Ising network of six spins with a mode that stretches one bond and shortens another

With Pauli matrices X, Y, Z, and no cut-off on the quanta, whose energy is the unit,
H = h + a†a + gV(a + a†), g = 0.6,
h = 0.5(X₁ + X₂ + X₃ + X₄ + X₅ + X₆) − 0.25(Z₁Z₂ + Z₁Z₅ + Z₂Z₃ + Z₂Z₄ + Z₂Z₆ + Z₃Z₄ + Z₃Z₅ + Z₄Z₅ + Z₅Z₆),
V = Z₁Z₅ − Z₃Z₅.
Enclose the lowest energy E.

Bounds are rounded outwards (lower ones down, upper ones up). Gaps come from the printed numbers.

h has the lowest level −3.421. With |A|² = A†A, dropping |a + gV|² leaves h − 0.36V² ≥ −4.196, where
V² = 2 − 2Z₁Z₃.
The bound ignores the commutators
C = [h, V] = −i(Y₁Z₅ + Z₁Y₅ − Y₃Z₅ − Z₃Y₅),
D = [V, C] = −2(X₁ + X₃) − 4X₅ + 4Z₁Z₃X₅,
C†C = 4 − 2(Y₁Y₃ + Z₁Z₃ − X₁X₅ − X₃X₅).

Eigenstates have ⟨[H, Va]⟩ = ⟨(C − V)a − gV²⟩ = 0. Adding cg times this and its adjoint turns the square into |a + g(1 − c)V − gcC|², and leaves h − g²[(1 + c²)V² − c(1 − c)D + c²C†C]. Its lowest level, a lower bound on E for any c, is at least −3.962 at c = 0.1, −3.899 at 0.15, −3.871 at 0.2, −3.878 at 0.25 and −3.921 at 0.3 (near the best of eleven values tried, 30 ms in all). For c = 0.2 the operator is
h − 0.3744V² + 0.0576D − 0.0144C†C = −0.8064 + 0.3848(X₁ + X₃) + 0.5(X₂ + X₄ + X₆) + 0.2696X₅ − 0.25(Z₁Z₂ + Z₁Z₅ + Z₂Z₃ + Z₂Z₄ + Z₂Z₆ + Z₃Z₄ + Z₃Z₅ + Z₄Z₅ + Z₅Z₆) + 0.0288(Y₁Y₃ − X₁X₅ − X₃X₅) + 0.7776Z₁Z₃ + 0.2304Z₁Z₃X₅.

The adiabatic bound works with the coordinate q = (a + a†)/2 instead. The zero-point energy of an oscillator of frequency κ gives a†a ≥ (1 − κ²)q² − (1 − κ)/2, and what is left can be minimized at each q. The lowest level of h + 1.2qV is concave in q, so it lies above its chords, and its slope is at most 2.4 in size. At q = −1.4, −1.2, …, 1.4 it is at least −5.223, −4.794, −4.388, −4.026, −3.734, −3.538, −3.44, −3.421, −3.478, −3.623, −3.87, −4.203, −4.591, −5.012, −5.451. With κ = 0.2 the worst piece is −2.486 − 2.105q + 0.96q² − 0.4, at q ≈ 1.096, so E ≥ −4.040. A finer and wider grid gives −4.037 at κ = 0.2, and a coherent state at q = 1.05 gives E ≤ −3.590.

Ritz gives −3.596 with 1 quantum, −3.675 with 2, −3.7342 with 4 and −3.742849 with 8. From below, E ≥ x if every 64×64 pivot Fₙ = h + n − x − (n + 1)g²VFₙ₊₁⁻¹V is positive, where a completed square shows Fₙ ≥ n/2 for large n. With that and Ritz at 19 quanta, E is in [−3.7428654, −3.7428653] (0.1 s). Relative to the shift from h's level (≈ 0.322) the gaps are 141% (square), 40% (commutator) and 91% (adiabatic).

uncertified means | h | V² | D | C†C
lowest level at c = 0 | −3.14 | 2.93 | 8.56 | 6.88
at c = 0.2 | −3.15 | 2.77 | 7.20 | 6.56
Ritz state, with ⟨a†a⟩ ≈ 0.54 | −2.92 | 2.74 | 4.93 | 6.77

As g varies, with the lower bounds on the left:
g | square | commutator (c) | adiabatic (κ) | E | coherent state
0.15 | −3.452 | −3.438 (0.2) | −3.448 (0.96) | [−3.431, −3.430] | −3.420
0.3 | −3.557 | −3.495 (0.2) | −3.517 (0.82) | [−3.465, −3.464] | −3.421
0.45 | −3.783 | −3.618 (0.2) | −3.654 (0.55) | [−3.542, −3.541] | −3.423
0.6 | −4.196 | −3.871 (0.2) | −4.037 (0.2) | [−3.743, −3.742] | −3.590
0.9 | −5.725 | −5.310 (0.1) | −5.705 (0.1) | [−5.235, −5.234] | −5.222
1.2 | −8.128 | −7.737 (0.05) | −8.186 (0.05) | [−7.700, −7.699] | −7.696